Order of two Bloch levels at M in a hexagonal lattice with space group P31c

A particle in the infinite continuum has H = −∇² + V, with

V = 0.4 C₁ + 0.3 C₂ − 0.3 C₃
C₁ = [sin x − sin y − sin(x − y)] sin z
C₂ = sin 2z
C₃ = sin(2x − y) − sin(x − 2y) − sin(x + y)

The coordinates are the phases bᵢ·r of the cell's reciprocal basis, so ∇² = ∂x² + ∂x∂y + ∂y² + 0.5∂z², with energies in units of ħ²b₁²/2m. Reciprocal vectors G = (h, j, l) have integer entries, and |G|² = h² + hj + j² + 0.5l².

At Bloch vector k = (1/2, 0, 0), sector A is even under (x, y, z) → (−x, −x + y, z + π). Sector B is odd under (−x, −x + y, z + π). Bound their lowest levels, E_A and E_B, and Δ = E_B − E_A.

Bounds are rounded outwards (lower ones down, upper ones up), and each term in a sum's upper bound is rounded up. Percentages and bounds on Δ come from the printed numbers.

Term by term V ≥ −(0.4×3 + 0.3×1 + 0.3×3) = −2.4, and subdividing the cell proves V ≥ v = −1.18.

Sector A has symmetrized waves of kinetic energy 0.25, 0.75, 0.75, …, of which nine are needed.

function | kinetic energy t | mean square
f₁ = cos(x/2) | 0.25 | 1/2
f₂ = sin(x/2) sin z | 0.75 | 1/4
f₃ = sin(3x/2 − y) − sin(x/2 + y) | 1.75 | 1
f₄ = cos(3x/2 − y + z) − cos(x/2 + y − z) | 2.25 | 1
f₅ = cos(3x/2 − y − z) − cos(x/2 + y + z) | 2.25 | 1
f₆ = cos(x/2) sin 2z | 2.25 | 1/4
f₇ = sin(3x/2) sin z | 2.75 | 1/4
f₈ = sin(3x/2 − 2y) + sin(x/2 − 2y) | 3.25 | 1
f₉ = sin(5x/2 − y) − sin(3x/2 + y) | 4.75 | 1

C₁f₁ = (1/2) f₂ + (1/4) f₄ − (1/4) f₅ + (1/2) f₇
C₂f₁ = f₆
C₃f₁ = (1/2) f₃ − (1/2) f₈ + (1/2) f₉
Vf₁ = 0.2 f₂ − 0.15 f₃ + 0.1 f₄ − 0.1 f₅ + 0.3 f₆ + 0.2 f₇ + 0.15 f₈ − 0.15 f₉

So f₁ has energy θ = 0.25, and squared couplings (after normalization) w₂ = 0.2²/2 = 0.02, w₃ = 0.15²×2 = 0.045, w₄ = 0.1²×2 = 0.02, w₅ = 0.1²×2 = 0.02, w₆ = 0.3²/2 = 0.045, w₇ = 0.2²/2 = 0.02, w₈ = 0.15²×2 = 0.045 and w₉ = 0.15²×2 = 0.045. W = V − v is nonnegative with mean 1.18 in f₁, so Cauchy–Schwarz gives W ≥ |Wf₁⟩⟨Wf₁|/⟨f₁, Wf₁⟩ (Aronszajn). This rank-one term lifts the lowest level of −∇² + v from −0.93 to at least E, for any E between that and the next level, −0.43, at which Σ w/(t + v − E) ≤ 1.18²/(E + 0.93) − 1.18. At E = −0.45 the left side is 0.02/0.02 + 0.045/1.02 + 0.085/1.52 + 0.02/2.02 + 0.045/2.52 + 0.045/4.02 ≤ 1.000 + 0.045 + 0.056 + 0.010 + 0.018 + 0.012 = 1.141 and the right is at least 1.72, so E_A ≥ −0.45. V averages 0 in f₂, so f₁ + u f₂ has energy (0.25 + 0.2 u + 0.375 u²)/(1 + 0.5 u²), and u = −0.37 gives E_A ≤ 0.22.

Sector B starts at t = 0.25, 0.75, 0.75, …, of which eleven are needed.

function | t | mean square
g₁ = sin(x/2) | 0.25 | 1/2
g₂ = cos(x/2) sin z | 0.75 | 1/4
g₃ = sin(x/2 − y + z) | 1.25 | 1/2
g₄ = sin(x/2 − y − z) | 1.25 | 1/2
g₅ = cos(3x/2 − y) − cos(x/2 + y) | 1.75 | 1
g₆ = sin(3x/2 − y + z) − sin(x/2 + y − z) | 2.25 | 1
g₇ = sin(3x/2 − y − z) − sin(x/2 + y + z) | 2.25 | 1
g₈ = sin(x/2) sin 2z | 2.25 | 1/4
g₉ = cos(3x/2) sin z | 2.75 | 1/4
g₁₀ = cos(3x/2 − 2y) − cos(x/2 − 2y) | 3.25 | 1
g₁₁ = cos(5x/2 − y) − cos(3x/2 + y) | 4.75 | 1

C₁g₁ = (1/2) g₂ − (1/2) g₃ + (1/2) g₄ + (1/4) g₆ − (1/4) g₇ − (1/2) g₉
C₂g₁ = g₈
C₃g₁ = (1/2) g₅ + (1/2) g₁₀ − (1/2) g₁₁
Vg₁ = 0.2 g₂ − 0.2 g₃ + 0.2 g₄ − 0.15 g₅ + 0.1 g₆ − 0.1 g₇ + 0.3 g₈ − 0.2 g₉ − 0.15 g₁₀ + 0.15 g₁₁

Here θ = 0.25, and w₂ = 0.2²/2 = 0.02, w₃ = 0.2² = 0.04, w₄ = 0.2² = 0.04, w₅ = 0.15²×2 = 0.045, w₆ = 0.1²×2 = 0.02, w₇ = 0.1²×2 = 0.02, w₈ = 0.3²/2 = 0.045, w₉ = 0.2²/2 = 0.02, w₁₀ = 0.15²×2 = 0.045 and w₁₁ = 0.15²×2 = 0.045. Now W has mean 1.18, and E = −0.45 lies between −0.93 and −0.43. The sum is 0.02/0.02 + 0.08/0.52 + 0.045/1.02 + 0.085/1.52 + 0.02/2.02 + 0.045/2.52 + 0.045/4.02 ≤ 1.000 + 0.154 + 0.045 + 0.056 + 0.010 + 0.018 + 0.012 = 1.295, against 1.18²/0.48 − 1.18 ≥ 1.72, so E_B ≥ −0.45. V averages 0 in g₂, so g₁ + u g₂ has energy (0.25 + 0.2 u + 0.375 u²)/(1 + 0.5 u²), and u = −0.37 gives E_B ≤ 0.22.

So far −0.67 ≤ Δ ≤ 0.67, which leaves the order open. Now let P project on a sector's n functions of least kinetic energy, listed above or not. Ritz's upper bound ignores the rest. Schur's lower bound keeps the couplings to them, but lowers V to −1.18 among them. Aronszajn's lowers W = V + 1.18 ≥ 0 to WP(PWP)⁻¹PW, and also bounds the second level, which Temple's inequality needs.

sector | n | Ritz (upper) | Schur | Aronszajn | Temple | (upper − best lower)/splitting | time
A | 1 | 0.25 | −0.47 | −0.45 | no bound | 1457% | 5 ms
A | 5 | 0.20 | −0.02 | 0.01 | −2.57 | 395% | 5 ms
A | 14 | 0.123 | 0.068 | 0.072 | −0.487 | 106% | 7 ms
A | 32 | 0.099 | 0.082 | 0.083 | −0.140 | 33% | 11 ms
A | 75 | 0.08684 | 0.08648 | 0.08648 | 0.07616 | 0.75% | 26 ms
A | 168 | 0.0865280 | 0.0865222 | 0.0865223 | 0.0862329 | 0.012% | 0.1 s
A | 252 | 0.08652298 | 0.08652270 | 0.08652270 | 0.08650475 | 0.00058% | 0.2 s
B | 1 | 0.25 | −0.48 | −0.45 | no bound | 1457% | 4 ms
B | 3 | 0.21 | −0.22 | −0.15 | no bound | 749% | 5 ms
B | 7 | 0.15 | −0.07 | −0.03 | −0.82 | 375% | 6 ms
B | 16 | 0.073 | 0.022 | 0.026 | −0.216 | 98% | 7 ms
B | 48 | 0.0403 | 0.0380 | 0.0381 | 0.0152 | 4.6% | 15 ms
B | 111 | 0.038550 | 0.038458 | 0.038460 | 0.036686 | 0.19% | 44 ms
B | 252 | 0.03846822 | 0.03846793 | 0.03846793 | 0.03845759 | 0.00060% | 0.2 s

Hence −0.04805505 ≤ Δ ≤ −0.04805448, and B is lower. Among all the levels at this k (uncertified), E_A is band 2 and E_B is band 1.

First-order perturbation theory gives Δ = 0, missing the splitting. Second order gives 0.25 − 0.02/0.5 − 0.045/1.5 − 0.085/2 − 0.02/2.5 − 0.045/3 − 0.045/4.5 ≈ 0.1045 for A, which is provably too high, by about 37% of |Δ|. For B it gives 0.25 − 0.02/0.5 − 0.08/1 − 0.045/1.5 − 0.085/2 − 0.02/2.5 − 0.045/3 − 0.045/4.5 ≈ 0.0245, which is provably too low, by about 29% of |Δ|.

Against E_A ≈ 0.0865, at n = 14 the Ritz value, 0.1229, is 0.0364 too high and the Schur bound, 0.0683, is 0.0182 too low. The omitted part of the state has mean kinetic energy 3.5 and mean potential −0.1 (uncertified), where the bound assumes −1.18. Giving every omitted function the least of their kinetic energies, 2.75, makes the Schur bound 0.0375, which multiplies its error by 2.7. Using the floor −2.4 instead makes the Schur bound −0.0261, which multiplies its error by 6.2.